Three different atoms in a one-dimensional trap

Atoms A, B and C of masses 3, 2 and 1 move on a continuous line, each in a harmonic trap with ħ = ω = 1. Pairs repel by gδ(x − x′), with g(AB) = 2, g(AC) = 3 and g(BC) = 5. E is the third level of odd parity of the internal motion, without the centre of mass's ½.

Bounds are rounded outwards (lower ones down, upper ones up). Gaps come from the printed numbers.

In mass-scaled coordinates this is a plane oscillator, where a pair of reduced mass μ makes a δ line of strength γ = g√μ: 2√(6/5) = 2.1909 for AB, 3√(3/4) = 2.5981 for AC and 5√(2/3) = 4.0825 for BC. Each ordering fills a wedge of angle φ, with cos²φ = (6/5) × (3/4)/3² = 1/10 (71.57°) for BAC, cos²φ = (6/5) × (2/3)/2² = 1/5 (63.43°) for ABC and cos²φ = (3/4) × (2/3)/1² = 1/2 (45.00°) for ACB. Free levels are 2, 2, 4, 4, 4, 4, 6, 6, …, and hard cores on all three pairs give 1 + 180°/45.00° in ACB, so 4 ≤ E ≤ 5.

Weinstein weakens each line by letting it act on only n Hermite modes. With G their free resolvent, each negative eigenvalue of 1/γ + G(ε) is a level lifted above ε. One mode for each line lifts this level by less than 0.01.

Rayleigh–Ritz with polynomials in each wedge's polar coordinates gives upper bounds. Gaps are relative to the shift from 4, about 0.363.
n | trial functions | lower | upper | gap | time
1 | hard cores | 4.00 | 5.00 | 275% | 0.13 s
2 | 18 | 4.36 | 4.57 | 58% | 0.14 s
4 | 60 | 4.36300 | 4.36317 | 0.047% | 0.18 s
8 | 126 | 4.3630814 | 4.3630913 | 0.0027% | 0.25 s
16 | 270 | 4.3630897 | 4.3630912 | 0.00041% | 0.49 s
32 | 432 | 4.36309091 | 4.36309116 | 6.9×10⁻⁵% | 1.3 s
So 4.36309091 ≤ E ≤ 4.36309116. Eight modes give 4.180 without AB (whose trial ⟨V⟩ is 0.0004), 4.013 without AC (whose trial ⟨V⟩ is 0.219) and 4.108 without BC (whose trial ⟨V⟩ is 0.114).

The same methods enclose the other low levels of this symmetry.
level | free | bounds (lower at n = 8) | all cores hard
lowest | 2 | [2.903219, 2.903244] | 1 + 180°/71.57° ≈ 3.515 in BAC
second | 2 | [3.373978, 3.374040] | 1 + 180°/63.43° ≈ 3.838 in ABC
fourth | 4 | [4.819878, 4.819957] | 3 + 180°/71.57° ≈ 5.515 in BAC
fifth | 4 | [5.28047, 5.28062] | 3 + 180°/63.43° ≈ 5.838 in ABC
sixth | 4 | [5.32562, 5.32577] | 1 + 360°/71.57° ≈ 6.030 in BAC

Scaling all couplings:
g(AB), g(AC), g(BC) | lower at n = 16 | upper
0.2, 0.3, 0.5 | 4.0312060 | 4.0312061
1, 1.5, 2.5 | 4.1772524 | 4.1772530
4, 6, 10 | 4.6018048 | 4.6018062
20, 30, 50 | 4.9116853 | 4.9116856